Casimir bounds for Cr₁₂ as a 12-site fragment of the body-centred cubic lattice

All 12 sites are Cr³⁺ (s = 3/2). H = Σ J Sᵢ·Sⱼ over 20 bonds (model values, cm⁻¹):
J = 20 on 1–5, 1–7, 2–5, 2–6, 2–7, 2–8, 3–6, 3–8, 4–7, 4–8, 5–9, 5–10, 5–11, 6–9, 6–11, 6–12, 7–10, 7–11, 8–11, 8–12
Bound E₀, the lowest of its 1.7×10⁷ energies, by splitting H into solvable pieces.

Bounds are rounded outwards (lower ones down, upper ones up). Gaps, the slack and its shares come from the printed numbers.

If H is a sum of pieces, E₀ is at least the sum of their lowest eigenvalues. S(A) sums the spins on the sites A, so S(A)² = Σ s(s+1) + 2Σ Sᵢ·Sⱼ. Two such spins of sizes a and b, coupled to c (written a ⊗ b → c), have S(A)·S(B) = [c(c+1) − a(a+1) − b(b+1)]/2. Images are under the 32 symmetries generated by (2 11), (3 12), (4 9)(5 7)(6 8) and (1 3)(5 6)(7 8)(10 12).

Minimizing each bond, E₀ ≥ −20×20×(3/2)×(3/2 + 1) = −1500. That would need S₅·S(1,2,9,10,11) = −5×3.75 = −18.75, below its minimum −12.75.

A star is a site with some of its neighbours. A linear program shares the couplings among stars:
  20 S₅·S(1,2,9,10,11) ≥ −20×(3/2)×(15/2 + 1) = −255; likewise S₆·S(2,3,9,11,12), S₇·S(1,2,4,10,11) and S₈·S(2,3,4,11,12)
So E₀ ≥ −4×255 = −1020. Bicliques such as S(2,11)·S(5,6,7,8) gain nothing.

Any state's mean energy bounds E₀ from above. A collinear state with 5, 6, 7, 8 down satisfies every bond and gives −20×45 = −900. In a coupled state Sᵢ acts as gᵢS(A) (projection theorem), with g = 1 at first. Joining A to B adds the energy K times the product S(A)·S(B), where K = Σ J gᵢgⱼ over the bonds between them:
  Align S(1,2,4,10,11) to 15/2: g = 1/5.
  Align S(3,12) to 3: g = 1/2.
  Align S(6,8) to 3: g = 1/2.
  S(1,2,4,10,11) with S₇, 15/2 ⊗ 3/2 → 6: product (42 − 63.75 − 3.75)/2 = −12.75, K = 5×20×(1/5) = 20, energy −255; g scales by (63.75 − 12.75)/42 = 17/14 and −3/14.
  S(1,2,4,7,10,11) with S₉, 6 ⊗ 3/2 → 15/2: product (63.75 − 42 − 3.75)/2 = 9, K = 0, energy 0; g scales by (42 + 9)/63.75 = 4/5 and 1/5.
  S(1,2,4,7,9,10,11) with S₅, 15/2 ⊗ 3/2 → 6: product (42 − 63.75 − 3.75)/2 = −12.75, K = 4×20×(34/175) + 20×(1/5) = 684/35, energy −8721/35; g scales by (63.75 − 12.75)/42 = 17/14 and −3/14.
  S(1,2,4,5,7,9,10,11) with S(3,12), 6 ⊗ 3 → 9: product (90 − 42 − 12)/2 = 18, K = 0, energy 0; g scales by (42 + 18)/90 = 2/3 and 1/3.
  S(1…5,7,9,10,11,12) with S(6,8), 9 ⊗ 3 → 6: product (42 − 90 − 12)/2 = −30, K = 5×20×(578/3675)×(1/2) + 4×20×(1/6)×(1/2) + 20×(17/105)×(1/2) = 2374/147, energy −23740/49.
So E₀ ≤ −255 − 8721/35 − 23740/49 < −988.6, with S = 6.

method | certified E₀ | relative gap to −1007.73
20 bonds | ≥ −1500.0 | 49%
+ 132 stars | ≥ −1020.0 | 1.2%
+ 37 bicliques | ≥ −1020.0 | 1.2%
+ mixtures of S(A)², S(B)², S(A)·S(B) on pairs, ≤ 6 connected sites, stars or bicliques (0.1 s) | ≥ −1020.0 | 1.2%
SDP, ⟨O†O⟩ ≥ 0 for O linear in the spins (15 moments, <0.1 s) | ≥ −1500.1 | 49%
SDP, O quadratic (280 moments, 0.4 s) | ≥ −1008.67 | 0.093%
collinear | ≤ −900.0 | 11%
coupled | ≤ −988.6 | 1.9%
matrix-product state (80 multiplets kept, S = 6, 2 s) | ≤ −1007.73 | 0

Uncertified ⟨Sᵢ·Sⱼ⟩, averaged over images, in the matrix-product state (coupled state in brackets): −2.57 (−2.51) on 1–5, −2.46 (−2.44) on 2–5, −2.54 (−2.47) on 4–7. The last split's slack, −1007.73 + 1020 = 12.27, divides among its pieces by how far their means in that state (from unrounded correlations) exceed their minima:
piece | mean | minimum | share with images
20 S₅·S(1,2,9,10,11) | −251.93 | −255 | 100%